Josephson-coupled rotors on a graph of six sites and seven bonds

Each site has an angle θᵢ of period 2π, with Lᵢ = −i∂/∂θᵢ and θᵢⱼ = θᵢ − θⱼ. Enclose the lowest eigenvalue E₀ of
  (a) H = L₁² + 3L₂² + L₃² + 2L₄² + 3L₅² + 3L₆² − 30 cos θ₁₂ − 30 cos θ₁₃ − 30 cos θ₂₃ − 30 cos θ₂₄ − 8 cos θ₃₅ − 30 cos θ₄₅ − 16 cos θ₄₆
  (b) H = L₁² + L₂² + L₃² + L₄² + 2L₅² + 2L₆² − 40 cos θ₁₂ − 16 cos θ₁₃ − 16 cos θ₂₃ − 16 cos θ₂₄ − 40 cos θ₃₅ − 40 cos θ₄₅ − 16 cos θ₄₆
  (c) H = 2L₁² + 3L₂² + 2L₃² + 3L₄² + L₅² + 3L₆² − 8 cos θ₁₂ − 12 cos θ₁₃ − 30 cos θ₂₃ − 12 cos θ₂₄ − 30 cos θ₃₅ − 8 cos θ₄₅ − 8 cos θ₄₆
  (d) H = L₁² + L₂² + 3L₃² + L₄² + L₅² + 3L₆² − 40 cos θ₁₂ − 40 cos θ₁₃ − 60 cos θ₂₃ − 8 cos θ₂₄ − 60 cos θ₃₅ − 8 cos θ₄₅ − 40 cos θ₄₆

Bounds are rounded outwards (lower ones down, upper ones up). Percentages come from the rounded numbers as printed.

(a) For positive ψ, the least value of Hψ/ψ is a lower bound (Barta). Take ln ψ = cos θ₁₂ + 2 cos θ₁₃ + cos θ₂₃ + cos θ₂₄ + (1/2) cos θ₃₅ + cos θ₄₅ + cos θ₄₆. With aᵢⱼ for its coefficients and sᵢ = Σⱼ aᵢⱼ, Lᵢ²ψ/ψ = Σⱼ aᵢⱼ cos θᵢⱼ − (Σⱼ aᵢⱼ sin θᵢⱼ)², and by Cauchy–Schwarz the square is at most sᵢΣⱼ aᵢⱼ sin²θᵢⱼ. The sites have s = 3, 3, 7/2, 3, 3/2, 1. For H = Σ CᵢLᵢ² − Σ Jᵢⱼ cos θᵢⱼ, a bond with cosine c then contributes at least −aᵢⱼ(Cᵢsᵢ + Cⱼsⱼ)(1 − c²) − [Jᵢⱼ − aᵢⱼ(Cᵢ + Cⱼ)]c:
  1–2: −12(1 − c²) − 26c ≥ −26, at c = 1
  1–3: −13(1 − c²) − 26c ≥ −26, at c = 1
  2–3: −(25/2)(1 − c²) − 26c ≥ −26, at c = 1
  2–4: −15(1 − c²) − 25c ≥ −305/12, at c = 5/6
  3–5: −4(1 − c²) − 6c ≥ −25/4, at c = 3/4
  4–5: −(21/2)(1 − c²) − 25c ≥ −25, at c = 1
  4–6: −9(1 − c²) − 11c ≥ −445/36, at c = 11/18
Adding the minima, E₀ ≥ −5293/36 ≥ −147.0278.

For an upper bound, take cos¹⁰(θ₁₂/2) cos¹⁴(θ₁₃/2) cos⁶(θ₂₄/2) cos⁶(θ₄₅/2) cos⁴(θ₄₆/2). These bonds form a tree, so their angles are independent. A power n has ⟨cos θ⟩ = n/(n + 1), and adds n²/(8n − 4) to ⟨L²⟩ at each end. A bond outside the tree has the product of these means along its path, as the sines average to 0. So ⟨H⟩ = 4·(25/19) + 2·(49/27) + 5·(9/11) + 5·(9/11) + 5·(4/7) − 30·(10/11) − 30·(14/15) − 30·(10/11)·(14/15) − 30·(6/7) − 8·(14/15)·(10/11)·(6/7)·(6/7) − 30·(6/7) − 16·(4/5) ≤ −130.0111.

Hence −147.0278 ≤ E₀ ≤ −130.0111, a gap of 39% of the trial energy's height above the classical minimum (174 − 130.0111 = 43.9889).

(b) Take ln ψ = (5/2) cos θ₁₂ + cos θ₁₃ + cos θ₂₃ + cos θ₂₄ + 2 cos θ₃₅ + (3/2) cos θ₄₅ + cos θ₄₆. The sites have s = 7/2, 9/2, 4, 7/2, 7/2, 1. The bonds give
  1–2: −20(1 − c²) − 35c ≥ −565/16, at c = 7/8
  1–3: −(15/2)(1 − c²) − 14c ≥ −421/30, at c = 14/15
  2–3: −(17/2)(1 − c²) − 14c ≥ −485/34, at c = 14/17
  2–4: −8(1 − c²) − 14c ≥ −113/8, at c = 7/8
  3–5: −22(1 − c²) − 34c ≥ −773/22, at c = 17/22
  4–5: −(63/4)(1 − c²) − (71/2)c ≥ −71/2, at c = 1
  4–6: −(11/2)(1 − c²) − 13c ≥ −13, at c = 1
Adding the minima, E₀ ≥ −161.3720.

For an upper bound, take cos¹⁶(θ₁₂/2) cos¹²(θ₁₃/2) cos¹⁰(θ₃₅/2) cos¹⁰(θ₄₅/2) cos⁶(θ₄₆/2). So ⟨H⟩ = 2·(64/31) + 2·(36/23) + 3·(25/19) + 3·(25/19) + 3·(9/11) − 40·(16/17) − 16·(12/13) − 16·(16/17)·(12/13) − 16·(16/17)·(12/13)·(10/11)·(10/11) − 40·(10/11) − 40·(10/11) − 16·(6/7) ≤ −146.6375.

Hence −161.3720 ≤ E₀ ≤ −146.6375, a gap of 39% of the trial energy's height above the classical minimum (184 − 146.6375 = 37.3625).

(c) Take ln ψ = (1/2) cos θ₁₂ + (1/2) cos θ₁₃ + cos θ₂₃ + (1/2) cos θ₂₄ + (3/2) cos θ₃₅ + (1/2) cos θ₄₅ + (1/2) cos θ₄₆. The sites have s = 1, 2, 3, 3/2, 2, 1/2. The bonds give
  1–2: −4(1 − c²) − (11/2)c ≥ −377/64, at c = 11/16
  1–3: −4(1 − c²) − 10c ≥ −10, at c = 1
  2–3: −12(1 − c²) − 25c ≥ −25, at c = 1
  2–4: −(21/4)(1 − c²) − 9c ≥ −255/28, at c = 6/7
  3–5: −12(1 − c²) − (51/2)c ≥ −51/2, at c = 1
  4–5: −(13/4)(1 − c²) − 6c ≥ −313/52, at c = 12/13
  4–6: −3(1 − c²) − 5c ≥ −61/12, at c = 5/6
Adding the minima, E₀ ≥ −86.6004.

For an upper bound, take cos⁶(θ₁₃/2) cos⁸(θ₂₃/2) cos⁴(θ₂₄/2) cos⁸(θ₃₅/2) cos²(θ₄₆/2). So ⟨H⟩ = 4·(9/11) + 5·(16/15) + 6·(4/7) + 3·(16/15) + 6·(1/3) − 8·(6/7)·(8/9) − 12·(6/7) − 30·(8/9) − 12·(4/5) − 30·(8/9) − 8·(4/5)·(8/9)·(8/9) − 8·(2/3) ≤ −72.4697.

Hence −86.6004 ≤ E₀ ≤ −72.4697, a gap of 40% of the trial energy's height above the classical minimum (108 − 72.4697 = 35.5303).

(d) Take ln ψ = (5/2) cos θ₁₂ + cos θ₁₃ + (3/2) cos θ₂₃ + (1/2) cos θ₂₄ + 2 cos θ₃₅ + (1/2) cos θ₄₅ + 2 cos θ₄₆. The sites have s = 7/2, 9/2, 9/2, 3, 5/2, 2. The bonds give
  1–2: −20(1 − c²) − 35c ≥ −565/16, at c = 7/8
  1–3: −17(1 − c²) − 36c ≥ −36, at c = 1
  2–3: −27(1 − c²) − 54c ≥ −54, at c = 1
  2–4: −(15/4)(1 − c²) − 7c ≥ −421/60, at c = 14/15
  3–5: −32(1 − c²) − 52c ≥ −425/8, at c = 13/16
  4–5: −(11/4)(1 − c²) − 7c ≥ −7, at c = 1
  4–6: −18(1 − c²) − 32c ≥ −290/9, at c = 8/9
Adding the minima, E₀ ≥ −224.6764.

For an upper bound, take cos¹⁶(θ₁₂/2) cos¹⁴(θ₂₃/2) cos⁶(θ₂₄/2) cos¹⁰(θ₃₅/2) cos⁸(θ₄₆/2). So ⟨H⟩ = 2·(64/31) + 4·(49/27) + 2·(9/11) + 4·(25/19) + 4·(16/15) − 40·(16/17) − 40·(16/17)·(14/15) − 60·(14/15) − 8·(6/7) − 60·(10/11) − 8·(6/7)·(14/15)·(10/11) − 40·(8/9) ≤ −209.0061.

Hence −224.6764 ≤ E₀ ≤ −209.0061, a gap of 33% of the trial energy's height above the classical minimum (256 − 209.0061 = 46.9939).